Deep tunnelling of CD₃ in 2-bromopropionitrile

The CD₃ group of 2-bromopropionitrile (SMILES CC(Br)C#N) turns about its C–C bond. In cm⁻¹, on 2π-periodic functions,

H = −2.69 d²/dφ² + V, V = 1439(1 − cos 3φ)/2 + 13(1 − cos 6φ)/2.

V was fitted to MP2/def2-TZVP energies along a relaxed scan, and F = 2.69 comes from the reduced moment of inertia; the rounded numbers define H.

The ground state, of energy E₀, has period 2π/3. The lowest level whose state gains a phase exp(2πi/3) over that angle lies higher by δ. Bound δ without subtracting two energies. All claims are about this model, not about experiment.

Bounds on E₀, δ and the integrals M and R are rounded outwards (lower ones down, upper ones up), but the tabulated q± and ψ± to the nearest. Ratios, percentages and bounds on δ come from the printed numbers.

Put θ = 3φ, let ψ be the ground state, and write M = ∫ψ² dθ and R = ∫ψ⁻² dθ over one period. Write the other state as fψ, with f(θ + 2π) = exp(2πi/3)f(θ). Then δ = min 24.21∫ψ²|f′|²/∫ψ²|f|². Over any period f changes by √3|f|, so by Cauchy–Schwarz 3|f|² ≤ R∫ψ²|f′|², and δ ≥ 72.63/(MR). Since 4·13 < 1439, V rises all the way from θ = 0 to π, and ψ falls. Now try f = 1 + (exp(2πi/3) − 1)t, with t(θ) = R⁻¹∫₀^θ ψ⁻². It has |f|² = 1 − 3t(1 − t), and ψ²t ≤ θ/R up to π, so ∫ψ²|f|² ≥ M − 3π²/R and δ ≤ 72.63/(MR − 3π²).

A rough E₀ is enough. With c = cos θ, exp(3.8c) has local energy 382.9076 − 627.502c + 336.5924c² ≥ 90.4, which is Barta's lower bound. The state cos^14(θ/2) has ⟨c⟩ = 14/15 and energy 24.21·14²/108 + 1439/30 + 13·29/(15·16) ≈ 43.94 + 47.97 + 1.57. So 90.4 ≤ E₀ ≤ 93.5.

Start at the barrier top with ψ = 1, ψ′ = 0, and follow ψ″ = qψ, q = (V − E₀)/24.21, into the well. By Sturm's comparison a larger q makes ψ larger. On 6 steps of 30°, use q₊ = (max V − 90.4)/24.21 or q₋ = (min V − 93.5)/24.21, with values of ψ± at each step's end:

θ | V | q₋ | q₊ | ψ₋ | ψ₊
180° to 150° | 1439.0 to 1345.9 | 51.73 | 55.70 | 21.6 | 24.9
150° to 120° | 1345.9 to 1089.0 | 41.12 | 51.86 | 658 | 1100
120° to 90° | 1089.0 to 732.5 | 26.39 | 41.25 | 10900 | 33700
90° to 60° | 732.5 to 369.5 | 11.40 | 26.52 | 80000 | 561000
60° to 30° | 369.5 to 99.6 | 0.2538 | 11.53 | 228000 | 4150000
30° to 0° | 99.6 to 0.0 | −3.862 | 0.3819 | held | 1.20×10⁷

The first entries are cosh(7.192π/6) and cosh(7.464π/6). ψ₋ is held constant from the step on which it would turn down, since the true ψ keeps rising. Integrating exactly, M ≤ 2∫ψ₊² ≤ 7.72×10¹³ and R ≤ 2∫ψ₋⁻² ≤ 0.279, which already proves δ ≥ 3.37×10⁻¹² cm⁻¹. The table refines the steps, and its starred rows use 93.303 ≤ E₀ ≤ 93.305, from 15 plane waves and a Schur complement.

steps | M | R | δ | upper/lower | time
6 | [8.24×10¹⁰, 7.72×10¹³] | [0.267, 0.279] | [3.37×10⁻¹², 3.31×10⁻⁹] | 980 | 1 ms
20 | [1.15×10¹², 9.22×10¹²] | [0.2680, 0.2695] | [2.92×10⁻¹¹, 2.36×10⁻¹⁰] | 8.1 | 2 ms
100 | [2.60×10¹², 4.21×10¹²] | [0.26821, 0.26868] | [6.42×10⁻¹¹, 1.05×10⁻¹⁰] | 1.64 | 6 ms
500 | [3.06×10¹², 3.59×10¹²] | [0.26826, 0.26861] | [7.53×10⁻¹¹, 8.85×10⁻¹¹] | 1.18 | 30 ms
2500 | [3.16×10¹², 3.48×10¹²] | [0.26827, 0.26860] | [7.77×10⁻¹¹, 8.57×10⁻¹¹] | 1.10 | 200 ms
2500* | [3.177×10¹², 3.230×10¹²] | [0.2685692, 0.2685754] | [8.37×10⁻¹¹, 8.52×10⁻¹¹] | 1.018 | 200 ms
20000* | [3.2000×10¹², 3.2066×10¹²] | [0.26857179, 0.26857273] | [8.433×10⁻¹¹, 8.451×10⁻¹¹] | 1.0021 | 1.4 s

At 2500 steps the rough E₀ accounts for 81% of ln(upper/lower). In the end E₀ is known to 0.002 cm⁻¹ and δ to 1.8×10⁻¹³, or 0.21% of itself; subtraction would need both levels to 15 digits (uncertified, it gives 8.4422×10⁻¹¹). Half a tunnelling period of the CD₃ group in 2-bromopropionitrile is about 0.20 s. Mathieu's deep-well formula 145.26·√(2/π)·s^(3/4)·exp(−4√s), with s = 1439/24.21 ≈ 59.4382 and the term 13(1 − cos 6φ)/2 ignored, gives 1.00×10⁻¹⁰, or 1.19 times the lower bound.

Gaps and ratios use the printed bounds unless stated. Intermediate decimals and uncertified values are each rounded from full precision. The final bounds are the row with 20000 steps, and the worked staircase is the first row.